Can He₂H₃⁶⁺ as a piece of the body-centred cubic lattice hold together at any size?

Nuclei 1–5, of charges 2, 1, 1, 1, 2, are fixed at (0,0,0), (1,1,1), (2,0,2), (3,1,1) and (4,2,2), in units of a/√3. An electron in ℝ³, at distances r₁, …, r₅ from them, has H = −½Δ − 2/r₁ − 1/r₂ − 1/r₃ − 1/r₄ − 2/r₅ in atomic units. Does its ground energy E(a), plus the nuclear repulsion, ever fall below He⁺'s −2? If the charges are multiplied by t, below which t* does some size fall under the scaled atom's −2t²?

Bounds are rounded outwards (lower ones down, upper ones up), with coefficients of −1/a² rounded up and sizes after "up to" rounded down. The gap comes from the printed bounds.

The point group C₂ makes the sites within {1,5} and {2,4} equivalent. The repulsion is u/a with u = 6/1 + 1/1.15 + 4/1.63 + 4/1.91 + 4/2.83, which with exact distances is between 12.8 and 12.9. So He₂H₃⁶⁺ can be bound only where B = a(−2 − E) exceeds u.

Large a. For any vector field F, ‖∇ψ + Fψ‖² ≥ 0 shows that E is above the least value of W = potential + ½div F − ½F². Take F radial, of size Z(1 − r²/(0.5a)²), within 0.5a of each nucleus Z, and zero elsewhere. There the other charges Z′, at distances xa, attract by at most Φ/a + Gr/a², with Φ = Σ Z′/x and G = Σ Z′/(x(x − 0.5)). So W ≥ −Z²/2 − Φ/a − Gr/a² + (Z²r²/2 − 2Zr)/(0.5a)². Minimizing over r leaves −Z²/2 − Φ/a − (2 + 0.25G/Z)²/(0.5a²). Outside, W is harmonic, and it jumps up on leaving a sphere, so it is no lower. With exact distances and Φ and G rounded up, E is above the least of these:
site 1: Φ = 1/1 + 1/1.63 + 1/1.91 + 2/2.83 ≈ 2.85 and G = 1/(1×0.5) + 1/(1.63×1.13) + 1/(1.91×1.41) + 2/(2.83×2.33) ≈ 3.22, giving −2 − 2.85/a − 11.6/a²;
site 2: Φ = 3/1 + 1/1.15 + 2/1.91 ≈ 4.92 and G = 3/(1×0.5) + 1/(1.15×0.655) + 2/(1.91×1.41) ≈ 8.07, giving −0.5 − 4.92/a − 32.3/a²;
site 3: Φ = 2/1 + 4/1.63 ≈ 4.45 and G = 2/(1×0.5) + 4/(1.63×1.13) ≈ 6.17, giving −0.5 − 4.45/a − 25.1/a².

Small a. E rises with a (Lieb–Simon) from the united atom's −24.5, so B ≤ u up to a = 12.8/22.5 ≥ 0.56. Birman–Schwinger floors carry that on. They keep 3 shells of Sturmians a site, and overstate the attraction by giving all later shells the next one's strength, 1/4:
E(0.56) ≥ −8.34 covers a ≤ 12.8/6.34, so up to 2.
E(2) ≥ −5.3 covers a ≤ 12.8/3.3, so up to 3.8.
From 3.8 on, the large-a formula gives B ≤ 7.8 ≤ 12.8. So no size of this He₂H₃⁶⁺ is bound. With 1 and 2 shells the steps only get to 1.5 and 2.7. It takes 2 steps with 3 shells (40 ms) and 2 steps with 4 shells (60 ms).

Charges times t, at size a/t, have t² times the energy and t³ times the repulsion, so t* = sup B/u. (Below it the cluster beats one atom and bare nuclei, though it may still break up in other ways.) The floors below use 10 shells, or where starred Neumann bracketing with a sphere around each nucleus. Between rows E rises, and a²E lies above its chord, being a minimum of functions linear in a. That gives a ceiling on B throughout the stretch from the row before. The last column, from Gaussians, is uncertified.
a | E ≥ | B ≤ | B ≤, throughout | B ≈
0.25 | −13.13 | 2.79 | 3.29 | 2.78
0.5 | −8.823 | 3.42 | 3.42 | 3.41
0.75 | −6.741 | 3.56 | 3.57 | 3.55
1 | −5.510 | 3.51 | 3.58 | 3.50
1.25 | −4.707 | 3.39 | 3.51 | 3.36
1.5 | −4.166 | 3.25 | 3.39 | 3.19
2 | −3.585 | 3.17 | 3.29 | 2.96
2.5 | −3.336 | 3.34 | 3.35 | 2.89
3 | −3.209 | 3.63 | 3.63 | 2.86
4 | −3.091 | 4.37 | 4.37 | 2.85
5 | −2.913* | 4.57 | 4.61 | 2.85
6 | −2.701* | 4.21 | 4.57 | 2.84
7.5 | −2.522* | 3.92 | 4.26 | 2.84
Beyond 7.5, the large-a formula gives B ≤ 4.4. At a = 0.75 a Sturmian trial function has E ≤ −6.723, so B reaches 3.54. The ceiling 4.61 comes from 4 ≤ a ≤ 5, where B is really about 2.85, so most of the slack there is in the floors. So 3.54/12.9 ≤ t* ≤ 4.61/12.8, or t* is in [0.274, 0.361], a gap of 32% of the lower end.